Quantum bond vibrations in a C₂₂H₁₆ skeleton with one four-membered ring, one five-membered ring, one six-membered ring and one seven-membered ring

In a Su–Schrieffer–Heeger model without Coulomb terms, 22 π electrons in all, each of spin ½, move on 22 carbon atoms, bonded along 1–2–3–4–5–6–7–8–9–10–11–12–13–14–15–16–17–18–19–20–9, 5–22–21–8, 10–19, 11–17. The one-electron matrix h has −t on each of the 25 bonds, and each t is the coordinate of its own untruncated oscillator, with the potential (t − 1)²/κ and the quantum ω. In units of an unstrained bond's hopping, κ = 0.4 and ω = 0.05. Enclose the ground energy E, counted from the free oscillators' zero-point energy.

Bounds are rounded outwards (lower ones down, upper ones up), and both terms of a bond's energy are rounded so as to lower it. The tables' gaps come from the printed numbers.

At t = 1, det(x + h) = (x − 1)(x + 1)(x²⁰ − 24x¹⁸ + 239x¹⁶ − 2x¹⁵ − 1286x¹⁴ + 26x¹³ + 4076x¹² − 120x¹¹ − 7776x¹⁰ + 224x⁹ + 8757x⁸ − 98x⁷ − 5488x⁶ − 138x⁵ + 1709x⁴ + 108x³ − 208x² − 16x + 4). The occupied Hückel levels are −2.575, −2.197, −1.933, −1.675, −1.447, −1.324, −1.174, −1.000, −0.728, −0.474, −0.112, which before rounding give −29.277. A Lewis structure that doubles 1–2, 3–4, 5–22, 6–7, 8–21, 9–20, 10–19, 11–12, 13–14, 15–16, 17–18, at t = 1.4, gives E ≤ −11·2.4 = −26.4.

At any geometry the electrons' energy is at least −tr|X|, with X = h − μ, and tr|X| ≤ tr(A + XA⁻¹X)/2 for every matrix A > 0. That is quadratic in the t's, so H lies above a set of softened harmonic oscillators. For μ = 0 and a diagonal A, each atom adds −A/2. A bond gains −ct², with c the mean of 1/A on its two atoms, and its ground energy is −c/(1 − κc) + (ω/2)(√(1 − κc) − 1).
A = 1.9, as in McClelland's bound, gives E ≥ −22·0.95 − 25(0.6667 + 0.0028) = −37.6375. Better, take A = 1.4 on the one atom with one bond, 1.8 on the 14 atoms with two bonds and 2.2 on the seven atoms with three bonds:
one bond of type 1–2: c = 40/63, 1 − κc = 47/63, energy −0.8511 − 0.0035
eight bonds of type 2–2: c = 5/9, 1 − κc = 7/9, energy −0.7143 − 0.003
eleven bonds of type 2–3: c = 50/99, 1 − κc = 79/99, energy −0.633 − 0.0027
five bonds of type 3–3: c = 5/11, 1 − κc = 9/11, energy −0.5556 − 0.0024
So E ≥ −(1·1.4 + 14·1.8 + 7·2.2)/2 − 1·0.8546 − 8·0.7173 − 11·0.6357 − 5·0.558 = −37.3757.

From above, relaxing the bonds to t = 1 + κp, with p the bond order, moves the levels to −3.11, −2.72, −2.37, −2.10, −1.81, −1.66, −1.42, −1.28, −0.93, −0.66, −0.24, at an elastic cost of 3.680. From the unrounded levels, that determinant gives E ≤ −32.922, and mixing in states with one phonon and one electron–hole pair gives E ≤ −32.951 (50 ms). The unrounded levels' HOMO–LUMO gap goes from 0.326 to 0.589. The tables give upper minus lower bound relative to the upper bound's gain over Hückel, here 3.674. The choice A = |X|, with μ at the Fermi level, makes the inequality exact at one geometry. At the relaxed one its diagonal is 1.23, 1.72, 1.60, 1.59, 1.95, 1.64, 1.64, 1.95, 1.78, 1.71, 1.91, 1.55, 1.64, 1.59, 1.63, 1.55, 1.90, 1.56, 1.83, 1.37, 1.64, 1.64. The first two rows are worked above, and each later bound is a separate certificate with a full matrix A.
A | E ≥ | gap
a number | −37.6375 | 128%
by number of bonds | −37.3757 | 120%
|X| with every t ≈ 1.23 | no bound: the oscillators are unstable | undefined
|X| at the relaxed geometry | −33.058 | 2.9%
optimized (60 ms) | −33.056 | 2.9%

At the relaxed geometry the comparison potential touches the true one and is convex, so for classical nuclei that geometry is the global minimum (to 10⁻⁶ in energy). The optimized A leaves frequencies of 0.48 to 0.91 times ω. Against the determinant it loses 0.134, 1.6% of that in the potential's minimum and 98.4% in zero-point energy, while the phonon admixture gains 0.029. Uncertified:
bonds | Hückel p | relaxed t | mean t in the lower bound
1–2 | 0.87 | 1.36 | 1.36
2–3 | 0.48 | 1.17 | 1.17
3–4 | 0.79 | 1.33 | 1.33
4–5 | 0.46 | 1.17 | 1.17
5–6, 5–22, 7–8, 8–21 | 0.58 | 1.24 | 1.24
6–7, 21–22 | 0.71 | 1.28 | 1.28
8–9 | 0.45 | 1.16 | 1.17
9–10 | 0.30 | 1.10 | 1.11
9–20 | 0.72 | 1.31 | 1.30
10–11 | 0.64 | 1.27 | 1.27
10–19 | 0.46 | 1.19 | 1.18
11–12 | 0.52 | 1.20 | 1.20
11–17 | 0.42 | 1.15 | 1.16
12–13 | 0.72 | 1.30 | 1.29
13–14 | 0.58 | 1.22 | 1.23
14–15 | 0.69 | 1.28 | 1.28
15–16 | 0.61 | 1.24 | 1.24
16–17 | 0.63 | 1.26 | 1.26
17–18 | 0.52 | 1.20 | 1.21
18–19 | 0.70 | 1.29 | 1.29
19–20 | 0.35 | 1.12 | 1.13

one change | range of relaxed t | E ≥, relaxed A | E ≥, optimized A | E ≤ | gap
ω = 0.03 | as above | −33.004 | −33.003 | −32.940 | 1.7%
ω = 0.3 | as above | −33.732 | −33.668 | −33.072 | 16%
ω = 0.5 | as above | −34.272 | −34.118 | −33.150 | 25%
ω = 1 | as above | −35.622 | −35.149 | −33.300 | 46%
κ = 0.1 | 1.03 to 1.09 | −30.222 | −30.222 | −30.190 | 3.5%
κ = 0.2 | 1.05 to 1.18 | −31.166 | −31.165 | −31.107 | 3.2%
κ = 0.3 | 1.08 to 1.27 | −32.111 | −32.110 | −32.027 | 3.0%
κ = 1.2 | 1.25 to 2.13 | unstable | −40.725 | −40.473 | 2.3%
κ = 1.5 | 1.32 to 2.43 | unstable | −43.663 | −43.362 | 2.1%